Which operators carry a lower bound: 8 electrons in 6 orbitals of methanesulfenic acid with its S–O bond stretched to 3.15 Å

Methanesulfenic acid (CH₄OS, SMILES CSO), with its S–O bond stretched from 1.66 to 3.15 Å. Bond lengths in Å: C–S 1.82. We keep 8 electrons in 6 atom-centred combinations of RHF/cc-pVDZ orbitals, and freeze the other 26. They are 1 = s(S), 2 = sp(C→S), 3 = sp(S→C), 4 = p(S), 5 = p(S→O), 6 = p(O→S).

Let a_p and b_p remove an up and a down electron from orbital p, and E_pq = a_p†a_q + b_p†b_q. Then H = Σ h_pq E_pq + ½ Σ (pq|rs) (E_pq E_rs − δ_qr E_ps) is defined by these rounded integrals, with h_pq = h_qp and (pq|rs) = (qp|rs) = (rs|pq). Any others are set to zero. That can drop small repulsion integrals, apart from their mean field, which we add to h. With that and the rounding, this H is only a model of the active space. Energies are in millihartree.
h11 = −3452, h22 = −2538, h33 = −3242, h44 = −3017, h55 = −2982, h66 = −1832, h12 = −108, h13 = −244, h15 = −59, h16 = −7, h23 = −394, h25 = −1, h35 = −19, h36 = 1, h45 = −1, h46 = −1, h56 = 6
(11|11) = 564, (11|22) = 275, (11|33) = 464, (11|44) = 473, (11|55) = 464, (11|66) = 174, (22|22) = 741, (22|33) = 412, (22|44) = 305, (22|55) = 301, (22|66) = 148, (33|33) = 592, (33|44) = 460, (33|55) = 448, (33|66) = 172, (44|44) = 478, (44|55) = 418, (44|66) = 170, (55|55) = 465, (55|66) = 195, (66|66) = 743
(12|12) = 6, (13|13) = 61, (14|14) = 96, (15|15) = 92, (23|23) = 17, (24|24) = 3, (25|25) = 2, (34|34) = 42, (35|35) = 37, (45|45) = 26, (56|56) = 3
(11|12) = 17, (11|13) = −31, (11|15) = −8, (11|23) = −5, (11|25) = 2, (11|35) = −7, (11|56) = −8, (22|12) = −36, (22|13) = 55, (22|15) = −5, (22|23) = 22, (22|25) = −3, (22|26) = −2, (22|56) = −5, (33|13) = 62, (33|23) = 36, (33|35) = 2, (33|36) = −2, (33|56) = −7, (44|12) = 4, (44|13) = 24, (44|15) = 2, (44|23) = 10, (44|56) = −6, (55|12) = 4, (55|13) = 20, (55|15) = 16, (55|23) = 8, (55|35) = 5, (55|56) = −4, (66|12) = 2, (66|15) = 30, (66|16) = −6, (66|25) = 2, (66|35) = 7, (66|56) = −12
(12|13) = −12, (13|15) = −5, (13|23) = 17, (13|25) = −2, (14|24) = 3, (14|34) = 29, (14|45) = 3, (15|16) = −4, (15|23) = −2, (15|35) = 25, (15|56) = 4, (24|34) = 3

E₀ is the lowest energy of this finite-basis H for 8 electrons with total spin 0. ⟨H⟩ is linear in the moments γ_pq = ⟨E_pq⟩ and Γ(pq|rs) = ⟨E_pq E_rs⟩ − δ_qr γ_ps, the spin-free one- and two-electron reduced density matrices (RDMs). As H is real, we can take the state to be real, with γ_pq = γ_qp and Γ(pq|rs) = Γ(rs|pq) = Γ(qp|sr). Minimizing ⟨H⟩ over all values of the moments that meet a chosen set of necessary conditions is a semidefinite program, and gives a lower bound (the variational 2-RDM method, or bootstrap).

Our operators are the excitations E_pq, the triplet excitations M_pq = √6 b_p†a_q, the singlet pairs S_pq = b_q a_p + b_p a_q, the triplet pairs T_pq = √6 a_q a_p, the hole pairs S† and T†, and c_p = √2 a_p and c†. The square roots only clear fractions. Averaging a state over all directions of its spin leaves γ and Γ unchanged, so we always do so, for trial states too. Then γ and Γ determine the averages of our operators' products. Normal ordering gives
⟨E_pq†E_rs⟩ = δ_pr γ_qs + Γ(qp|rs)
⟨M_pq†M_rs⟩ = 3δ_pr γ_qs − Γ(qp|rs) − 2Γ(qs|rp)
⟨S_pq†S_rs⟩ = Γ(pr|qs) + Γ(ps|qr)

The N-representability conditions that we impose are:
- Sum rules, two for the number of electrons and one for the total spin: Σ γ_pp = 8, Σ_r Γ(pq|rr) = 7γ_pq and Σ_r Γ(pr|rq) = −2γ_pq.
- Box bounds: 0 ≤ γ_pp ≤ 2, 0 ≤ Γ(pp|qq) ≤ 4, and any other γ is within ±1 and Γ within ±2.
- ⟨A†A⟩ ≥ 0 for each single operator A above.
- The square O†O has ⟨O†O⟩ ≥ 0 for every real combination O of the operators in a chosen basis, so that their moment matrix ⟨A†B⟩ is positive semidefinite. It has a block for each type of operator, and the constant 1 counts as type E. Complete blocks give the P (S, T), Q (S†, T†) and G (E, M) conditions.

This H is small enough to diagonalize, so we do that first. To make a trial state, we take the main kets of the exact lowest state, and optimize and round their amplitudes. This trial state, which we don't normalize, gives an upper bound. In its kets, pq creates the singlet pair a_p†b_q† + a_q†b_p†, and pp creates a_p†b_p†.
ψ = 50|11 23 44 56⟩ + 41|11 33 44 56⟩ + 39|11 22 44 56⟩ + 12|11 23 44 66⟩ + 12|11 33 44 66⟩ + 9|11 22 44 66⟩ + 6|11 23 44 55⟩ + 5|11 22 44 55⟩ + 5|11 33 44 55⟩ + 3|11 26 35 44⟩ − 3|16 22 44 55⟩ − 3|16 23 44 55⟩ + 2|11 22 36 44⟩ − 2|11 26 33 44⟩ − 2|12 33 44 56⟩ − 2|16 33 44 55⟩ − 2|22 33 44 56⟩ − |13 22 44 56⟩ − |15 23 44 66⟩ − |23 44 55 66⟩
Its energy is U ≈ −14464.879, and its correlation energy, counted from the determinant of its most occupied natural orbitals, is 155. The orbitals hold 1.99, 0.98, 1.02, 2.00, 0.98 and 1.02 electrons, each rounded separately. By the gap we mean U minus the lower bound, and by a gain or loss a rise or fall of the lower bound. We also use E₀ to judge our progress and decide when to stop.

We start with all 157 operators in the basis. The bound is then −14468.04, and the gap is 3.16. Adding the T1 and T2 conditions as well, ⟨O†O + OO†⟩ ≥ 0 for every cubic O, would leave 1.403. The question is which of our operators the bound needs, if we let the gap grow to a limit of about 22. Choices are made before rounding, and ties or very near ties are broken arbitrarily. Gains, losses and computed bounds follow from the rounded gaps, so a very small gain or loss shows as zero. Moments, matrix entries, weights and other diagnostics are each rounded from unrounded values, so they can disagree in the last digits, or show as zero when small. Numbers are computed in floating point unless they are called proved. Proved bounds are rounded outwards, and the windows between them come from the printed numbers, as do percentages. By the minimizer we mean the optimal moments, taken near their analytic centre if they aren't unique.

Leaving aside the smallest blocks:
block | operators | gap without it | gap with no other block
E | 37 | 28.84 | 72.5
M | 36 | 4.38 | 167.0
S | 21 | 3.70 | 1934
S† | 21 | 26.49 | 852
T | 15 | 3.16 | 3402
T† | 15 | 3.28 | 2995

The dual solution is a certificate: it writes ⟨H⟩ as the bound plus nonnegative terms, such as weighted squares. A term's slack is its value in ψ, so the slacks add up to the gap and show where the bound, or ψ, falls short. In a tight certificate, an operator's square can therefore have a large weight only if the operator nearly annihilates ψ. A certificate's split into squares isn't unique, so squares that we quote in different places can come from different splits.

These are some of the certificate's main squares:
weight | operator | slack
155 | E66 − 0.56 E33 − 0.2 E22 − 0.29 + … | 0.21
136 | E22 + 0.82 E13 + 0.46 E32 − 1.1 + … | 0.24
84 | M33 − 0.74 M32 + 0.42 M23 − 0.36 M12 + … | 0.48
68 | E33 + 0.44 E23 + 0.4 E12 − 1.21 + … | 0.11
31 | S23 − 0.66 S22 − 0.57 S33 − 0.11 S55 + … | 0.23
10 | M22 − 0.79 M23 − 0.7 M12 + 0.43 M32 + … | 0.07
To see why E66 and E33 go together, note that E66|11 23 44 56⟩ = E33|11 23 44 56⟩. So this ket of ψ is annihilated by E66 − E33. Its square averages to 0.44 in ψ, against 1.1 for E66 alone.
Since E13 puts an electron into the nearly full s(S), it nearly annihilates ψ, and its square averages to only 0.0042 there.
The operator M33 + M23 puts an electron into the bonding combination of sp(S→C) and sp(C→S), φ3 + φ2 (where φ_p is orbital p), which already holds 1.98 electrons. So its square averages to only 0.058 in ψ, against 1.8 for M33 alone.

We first remove the whole of blocks T, T†, c and c†, which leaves a gap of 3.28. We then try removing each operator in turn, and drop E14, E41, E44, E45, E46, E54, E64, M14, M15, M24, M25, M34, M41, M42, M43, M44, M45, M46, M54, M61, M63, M64, S12, S14, S15, S16, S24, S26, S34, S36, S45, S46, S56 and S66, which add little. That leaves a gap of 3.39. From here we remove one operator at a time. Removing an operator is like adding an infinite ε to its diagonal entry in the moment matrix. As ε grows, the bound falls at the rate Z, the operator's diagonal entry in the certificate's Gram matrix. But Z shrinks as other operators take over, at first over the range r = −Z/(dZ/dε). So Zr is a rough guide to the loss. It is usually too low, and far too low if the others can't take over fully. One extra solve gives Z and r for every operator, from the interior-point solver's Hessian on the central path at a barrier weight of gap/200. The first time, we try every removal by solving again. After that we try the four with the least Zr, five at random, and those that lost least when last tried. We take the one that loses least, and the tables show it with a random sample of the others that we tried.

Next we remove these, with the gap after each: M26 → 3.39; M55 → 3.40; M52 → 3.41; M51 → 3.42; M16 → 3.43; M65 → 3.45; E34 → 3.48; E24 → 3.49; E42 → 3.49; E43 → 3.49; M36 → 3.51; M11 → 3.53.

With 69 operators left, the gap is 3.53. We try 12 removals, and show 6.
operator | Z | r | Zr | loss
E35 | 3.9 | 0.029 | 0.11 | 0.30
M13 | 5.7 | 0.0079 | 0.045 | 0.12
M56 | 3.1 | 0.012 | 0.037 | 0.17
S25 | 0.89 | 0.036 | 0.032 | 0.05
S36† | 7.5 | 0.014 | 0.11 | 2.11
S56† | 4.1 | 0.29 | 1.2 | 6.48
We remove S25, which takes a singlet pair from sp(C→S) and p(S→O).

Next we remove S35, which leaves a gap of 3.61.

With 67 operators left, the gap is 3.61. We try 11 removals, and show 8.
operator | Z | r | Zr | loss
E21 | 7.8 | 0.031 | 0.24 | 0.41
E32 | 38 | 0.017 | 0.65 | 2.26
E63 | 1.2 | 0.047 | 0.056 | 0.19
M13 | 5.6 | 0.0073 | 0.041 | 0.10
M56 | 3.0 | 0.013 | 0.039 | 0.16
M62 | 0.065 | 0.65 | 0.042 | 0.08
S55 | 0.25 | 0.42 | 0.11 | 0.67
S11† | 134 | 0.034 | 4.6 | 192.1
We remove M62, which moves an electron from sp(C→S) to p(O→S) and flips its spin.

With 66 operators left, the gap is 3.69. We try 11 removals, and show 6.
operator | Z | r | Zr | loss
E11 | 16 | 0.0042 | 0.067 | 0.09
E21 | 7.6 | 0.032 | 0.24 | 0.43
E65 | 3.2 | 0.33 | 1.1 | 1.39
M13 | 4.5 | 0.0079 | 0.036 | 0.09
M56 | 2.9 | 0.013 | 0.038 | 0.18
S45† | 41 | 0.0046 | 0.19 | 6.94
We remove M13, which moves an electron from sp(S→C) to s(S) and flips its spin.

With 65 operators left, the gap is 3.78. We try 10 removals, and show 8.
operator | Z | r | Zr | loss
E11 | 15 | 0.0042 | 0.063 | 0.06
E63 | 1.2 | 0.047 | 0.056 | 0.18
E65 | 3.2 | 0.36 | 1.2 | 1.36
M12 | 7.1 | 0.0053 | 0.038 | 0.08
M22 | 14 | 0.0078 | 0.11 | 0.22
M32 | 43 | 0.019 | 0.82 | 0.67
M53 | 0.057 | 0.74 | 0.042 | 0.07
M56 | 2.7 | 0.013 | 0.035 | 0.14
We remove E11, which counts the electrons in s(S).

Next we remove these, with the gap after each: M53 → 3.93; M12 → 3.96; E25 → 4.08.

With 61 operators left, the gap is 4.08. We try 9 removals, and show 5.
operator | Z | r | Zr | loss
E36 | 6.0 | 0.019 | 0.11 | 0.14
E51 | 0.14 | 0.53 | 0.074 | 0.17
E62 | 2.3 | 0.028 | 0.064 | 0.34
E63 | 1.4 | 0.045 | 0.063 | 0.26
S45† | 46 | 0.0065 | 0.30 | 7.74
We remove E36, which moves an electron from p(O→S) to sp(S→C).
The new minimizer has Γ(25|36) = −0.09 (0.00 in ψ; coefficient 0 in ⟨H⟩) and Γ(35|36) = 0.034 (0.000 in ψ; coefficient 0 in ⟨H⟩). For A = E26, B = E36, C = E53 and D = E52,
⟨A†A⟩ = γ66 + Γ(26|62) = 0.44
⟨A†B⟩ = Γ(26|63) = −0.506, ⟨B†B⟩ = γ66 + Γ(36|63) = 0.59
⟨A†C⟩ = Γ(26|35) = 0.018, ⟨B†C⟩ = Γ(35|36) = 0.034, ⟨C†C⟩ = γ33 + Γ(35|53) = 0.43
⟨A†D⟩ = Γ(25|26) = 0.017, ⟨B†D⟩ = Γ(25|36) = −0.091, ⟨C†D⟩ = γ23 + Γ(25|53) = 0.489, ⟨D†D⟩ = γ22 + Γ(25|52) = 0.58
So O = A + B − C + 0.9D has ⟨O†O⟩ = −0.20, against 0.045 in ψ.

Next we remove these, with the gap after each: E51 → 4.35; M31 → 4.48.

With 58 operators left, the gap is 4.48. We try 12 removals, and show 7.
operator | Z | r | Zr | loss
E12 | 79 | 0.017 | 1.3 | 9.57
E26 | 0.13 | 0.37 | 0.048 | 0.15
E63 | 1.2 | 0.063 | 0.076 | 0.47
M21 | 0.092 | 1.7 | 0.16 | 0.27
M56 | 3.3 | 0.018 | 0.059 | 0.37
S13 | 0.41 | 0.64 | 0.26 | 0.37
S13† | 99 | 0.024 | 2.4 | 65.7
We remove E26, which moves an electron from p(O→S) to sp(C→S).

Next we remove M23, which leaves a gap of 4.88.

With 56 operators left, the gap is 4.88. We try 13 removals, and show 8.
operator | Z | r | Zr | loss
E13 | 58 | 0.015 | 0.87 | 9.38
E61 | 0.35 | 0.73 | 0.26 | 0.40
E63 | 1.6 | 0.037 | 0.059 | 0.39
M21 | 0.040 | 2.1 | 0.084 | 0.13
M56 | 3.6 | 0.016 | 0.058 | 0.31
S13 | 0.53 | 0.82 | 0.43 | 0.74
S11† | 141 | 0.11 | 16 | 217.3
S55† | 26 | 0.054 | 1.4 | 160.8
We remove M21, which moves an electron from s(S) to sp(C→S) and flips its spin.
The new minimizer has Γ(23|33) = 0.496 (0.502 in ψ; coefficient 72 in ⟨H⟩, counting every term with this moment) and Γ(22|33) = 0.611 (0.599 in ψ). For A = M32, B = M33, C = M66 and D = M21,
⟨A†A⟩ = 3γ22 − 2Γ(22|33) − Γ(23|32) = 1.13796
⟨A†B⟩ = 3γ23 − 3Γ(23|33) = 1.42774, ⟨B†B⟩ = 3γ33 − 3Γ(33|33) = 1.8088
⟨A†C⟩ = −Γ(23|66) − 2Γ(26|63) = 0.0026, ⟨B†C⟩ = −Γ(33|66) − 2Γ(36|63) = −0.193, ⟨C†C⟩ = 3γ66 − 3Γ(66|66) = 2.87
⟨A†D⟩ = −3Γ(12|32) = −0.055, ⟨B†D⟩ = −Γ(12|33) − 2Γ(13|32) = 0.067, ⟨C†D⟩ = −Γ(12|66) − 2Γ(16|62) = 0.03, ⟨D†D⟩ = 3γ11 − 2Γ(11|22) − Γ(12|21) = 3.03
So O = A − 0.8B − 0.05C + 0.04D has ⟨O†O⟩ = −0.0013, against 0.0094 in ψ.

With 55 operators left, the gap is 5.01. We try 10 removals, and show 8.
operator | Z | r | Zr | loss
E55 | 5.5 | 0.081 | 0.45 | 12.97
E56 | 1.1 | 0.36 | 0.40 | 0.85
E61 | 0.35 | 0.73 | 0.26 | 0.41
M56 | 3.7 | 0.016 | 0.059 | 0.30
M66 | 0.35 | 0.24 | 0.084 | 0.24
S13† | 113 | 0.029 | 3.3 | 65.9
S22† | 67 | 0.026 | 1.7 | 1.08
S33† | 33 | 0.023 | 0.76 | 13.31
We remove M66, which flips the spin in p(O→S).
The new minimizer has Γ(26|53) = −0.202 (−0.176 in ψ; coefficient 0 in ⟨H⟩) and Γ(25|62) = −0.199 (−0.167 in ψ; coefficient 0 in ⟨H⟩). For A = M56, B = M32, C = M22 and D = M66,
⟨A†A⟩ = 3γ66 − 2Γ(55|66) − Γ(56|65) = 0.215
⟨A†B⟩ = −Γ(23|56) − 2Γ(26|53) = −0.016, ⟨B†B⟩ = 3γ22 − 2Γ(22|33) − Γ(23|32) = 1.136
⟨A†C⟩ = −Γ(22|56) − 2Γ(25|62) = 0.042, ⟨B†C⟩ = −3Γ(22|23) = −1.426, ⟨C†C⟩ = 3γ22 − 3Γ(22|22) = 1.82
⟨A†D⟩ = −3Γ(56|66) = −0.78, ⟨B†D⟩ = −Γ(23|66) − 2Γ(26|63) = 0.00, ⟨C†D⟩ = −Γ(22|66) − 2Γ(26|62) = 0.20, ⟨D†D⟩ = 3γ66 − 3Γ(66|66) = 2.87
So O = A − 0.8B − 0.6C + 0.3D has ⟨O†O⟩ = −0.078, against 0.028 in ψ.

Next we remove these, with the gap after each: E31 → 5.58; E63 → 6.02.

With 52 operators left, the gap is 6.02. We try 15 removals, and show 7.
operator | Z | r | Zr | loss
E53 | 5.5 | 0.15 | 0.83 | 1.35
E61 | 0.48 | 0.87 | 0.42 | 0.76
E62 | 0.81 | 0.31 | 0.25 | 1.60
M32 | 22 | 0.022 | 0.48 | 1.06
M56 | 0.41 | 0.28 | 0.11 | 0.48
S55 | 0.24 | 0.52 | 0.12 | 1.83
S11† | 138 | 0.14 | 19 | 240.7
We remove M56, which moves an electron from p(O→S) to p(S→O) and flips its spin.
The new minimizer has Γ(23|56) = 0.52 (0.37 in ψ; coefficient 0 in ⟨H⟩) and Γ(35|63) = −0.28 (−0.19 in ψ; coefficient 0 in ⟨H⟩). For A = M32, B = M33 and C = M56,
⟨A†A⟩ = 3γ22 − 2Γ(22|33) − Γ(23|32) = 1.14
⟨A†B⟩ = 3γ23 − 3Γ(23|33) = 1.43, ⟨B†B⟩ = 3γ33 − 3Γ(33|33) = 1.82
⟨A†C⟩ = −Γ(23|56) − 2Γ(26|53) = −0.18, ⟨B†C⟩ = −Γ(33|56) − 2Γ(35|63) = 0.16, ⟨C†C⟩ = 3γ66 − 2Γ(55|66) − Γ(56|65) = 0.22
So O = A − 0.8B + 0.8C has ⟨O†O⟩ = −0.34, against 0.10 in ψ.

With 51 operators left, the gap is 6.50. We try 16 removals, and show 6.
operator | Z | r | Zr | loss
E21 | 0.60 | 0.69 | 0.41 | 0.70
E32 | 43 | 0.039 | 1.7 | 8.57
E61 | 0.53 | 1.1 | 0.58 | 1.11
E66 | 287 | 0.11 | 32 | 147.0
S11 | 0.17 | 3.0 | 0.51 | 0.82
S23 | 74 | 0.10 | 7.4 | 5.66
We remove E21, which moves an electron from s(S) to sp(C→S).

Next we remove these, with the gap after each: M22 → 8.09; E61 → 9.19; E53 → 10.03; S11 → 11.08; S44 → 11.89.

With 45 operators left, the gap is 11.89. We try 11 removals, and show 6.
operator | Z | r | Zr | loss
E62 | 0.62 | 0.22 | 0.14 | 1.63
E66 | 267 | 0.14 | 37 | 156.9
M33 | 33 | 0.20 | 6.6 | 8.67
S13 | 1.1 | 0.86 | 0.95 | 1.32
S45† | 15 | 0.011 | 0.17 | 12.14
S56† | 2.3 | 1.0 | 2.3 | 25.1
We remove S13, which takes a singlet pair from s(S) and sp(S→C).
The new minimizer has Γ(33|33) = 0.402 (0.431 in ψ) and Γ(13|33) = 0.050 (0.024 in ψ; coefficient 124 in ⟨H⟩). For A = S33, B = S23 and C = S13,
⟨A†A⟩ = 2Γ(33|33) = 0.803
⟨A†B⟩ = 2Γ(23|33) = 0.988, ⟨B†B⟩ = Γ(22|33) + Γ(23|32) = 1.218
⟨A†C⟩ = 2Γ(13|33) = 0.099, ⟨B†C⟩ = Γ(12|33) + Γ(13|32) = −0.087, ⟨C†C⟩ = Γ(11|33) + Γ(13|31) = 1.00
So O = A − 0.8B − 0.2C has ⟨O†O⟩ = −0.026, against 0.026 in ψ.

With 44 operators left, the gap is 13.21. We try 11 removals, and show 7.
operator | Z | r | Zr | loss
E62 | 0.84 | 0.26 | 0.22 | 1.68
M33 | 25 | 0.17 | 4.3 | 7.67
S33 | 13 | 0.037 | 0.48 | 0.79
S55 | 0.20 | 0.77 | 0.15 | 2.36
S35† | 55 | 0.40 | 22 | 61.8
S44† | 25 | 0.30 | 7.5 | 489
S46† | 1.1 | 0.40 | 0.44 | 8.38
We remove S33, which takes a singlet pair from sp(S→C).
The new minimizer has Γ(33|33) = 0.394 (0.43 in ψ), Γ(22|33) = 0.611, Γ(23|32) = 0.611 and Γ(23|33) = 0.499. For O = S33 − 0.8 S23,
⟨O†O⟩ = 2Γ(33|33) + 0.64[Γ(22|33) + Γ(23|32)] − 3.2Γ(23|33) = 0.788 + 0.782 − 1.597 = −0.027, against 0.014 in ψ.

Next we remove these, with the gap after each: E62 → 16.04; S55 → 18.07.

With 41 operators left, the gap is 18.07. We try 13 removals, and show 6.
operator | Z | r | Zr | loss
E16 | 13 | 0.027 | 0.35 | 5.71
E22 | 122 | 0.011 | 1.3 | 79.8
E55 | 4.2 | 0.14 | 0.59 | 13.6
S22 | 42 | 0.085 | 3.6 | 0.56
S45† | 18 | 0.013 | 0.23 | 10.67
S46† | 1.2 | 0.40 | 0.48 | 11.00
We remove S22, which takes a singlet pair from sp(C→S). That makes E22 matter more: its loss rises from 79.8 to 141.7.
The new minimizer has Γ(22|22) = 0.367 (0.384 in ψ), Γ(22|23) = 0.4793 (0.475 in ψ; coefficient 44 in ⟨H⟩), Γ(22|33) = 0.615 and Γ(23|32) = 0.601. For O = S22 − 0.8 S23,
⟨O†O⟩ = 2Γ(22|22) + 0.64[Γ(22|33) + Γ(23|32)] − 3.2Γ(22|23) = 0.734 + 0.778 − 1.534 = −0.022, against 0.0076 in ψ.

Next we remove S23, which leaves a gap of 18.63.

With 39 operators left, the gap is 18.63. We try 10 removals, and show 8.
operator | Z | r | Zr | loss
E56 | 1.4 | 0.78 | 1.1 | 2.74
M32 | 20 | 0.19 | 3.8 | 6.06
M35 | 0.82 | 3.7 | 3.0 | 5.40
S11† | 123 | 0.29 | 36 | 619
S15† | 144 | 0.090 | 13 | 72.1
S23† | 80 | 0.18 | 14 | 83.0
S45† | 18 | 0.013 | 0.23 | 10.32
S46† | 1.2 | 0.42 | 0.50 | 11.02
We remove E56, which moves an electron from p(O→S) to p(S→O).
The new minimizer has Γ(23|65) = 0.84 (0.34 in ψ; coefficient 0 in ⟨H⟩). For A = E22, B = E23, C = E56 and D = E33,
⟨A†A⟩ = γ22 + Γ(22|22) = 1.35
⟨A†B⟩ = γ23 + Γ(22|23) = 1.444, ⟨B†B⟩ = γ33 + Γ(23|32) = 1.60
⟨A†C⟩ = Γ(22|56) = 0.23, ⟨B†C⟩ = Γ(23|65) = 0.84, ⟨C†C⟩ = γ66 + Γ(56|65) = 1.87
⟨A†D⟩ = Γ(22|33) = 0.61, ⟨B†D⟩ = Γ(23|33) = 0.50, ⟨C†D⟩ = Γ(33|56) = 0.74, ⟨D†D⟩ = γ33 + Γ(33|33) = 1.39
So O = A − B + 0.4C − 0.3D has ⟨O†O⟩ = −0.25, against 0.37 in ψ.

Every removal that we try now would take the gap past our limit, so we stop. A check of all the removals shows that the cheapest, of M35, would raise it to 27.01. We end with these 38 operators, for which the bound is −14486.25 and the gap is 21.37:
Complete blocks: S†
Block E: 1, E12, E13, E15, E16, E22, E23, E32, E33, E35, E52, E55, E65, E66
Block M: M32, M33, M35

Losses don't add. Two operators that can stand in for each other lose more together than the sum, and two that need each other lose less. We try a random 40 of the 477 pairs that share an orbital or a block. These are the three that lose most relative to the sum, the two that lose least, and two more at random:
A | B | without A | without B | without both
E12 | S26† | 28.6 | 47.6 | 299
E13 | S14† | 59.3 | 127.8 | 397
E13 | S36† | 59.3 | 50.5 | 296
E33 | M33 | 23.3 | 6.62 | 23.6
S23† | S36† | 83.6 | 50.5 | 128.7
S24† | S35† | 48.4 | 66.6 | 91.1
S44† | S66† | 489 | 61.4 | 549

The sum-of-squares certificate for the conditions that we chose, rounded to rational numbers and verified in exact arithmetic, proves E₀ ≥ −14486.25. These are some of its main squares:
weight | operator | slack
268 | E22 + 0.34 E13 + 0.32 E32 − 1.32 + … | 1.4
239 | E66 − 0.18 E16 − 0.15 E65 − 0.86 + … | 2.1
148 | E33 + 0.49 E23 + 0.47 E13 − 1.23 + … | 1.1
145 | S15† + 0.3 S35† + 0.21 S25† + 0.08 S55† + … | 0.4
72 | S23† + 0.86 S22† + 0.42 S33† − 0.17 S12† + … | 0.5
21 | M32 − 0.79 M33 + 0.19 M35 | 0.9
Since E16 puts an electron into the nearly full s(S), it nearly annihilates ψ, and its square averages to only 0.0090 there.

With the trial state, we have proved −14486.25 ≤ E₀ ≤ −14464.87, a window of 21.38, or 14% of ψ's correlation energy. Our earlier diagonalization gave E₀ ≈ −14466.28, so the lower bound is off by 19.97 and the upper by 1.41.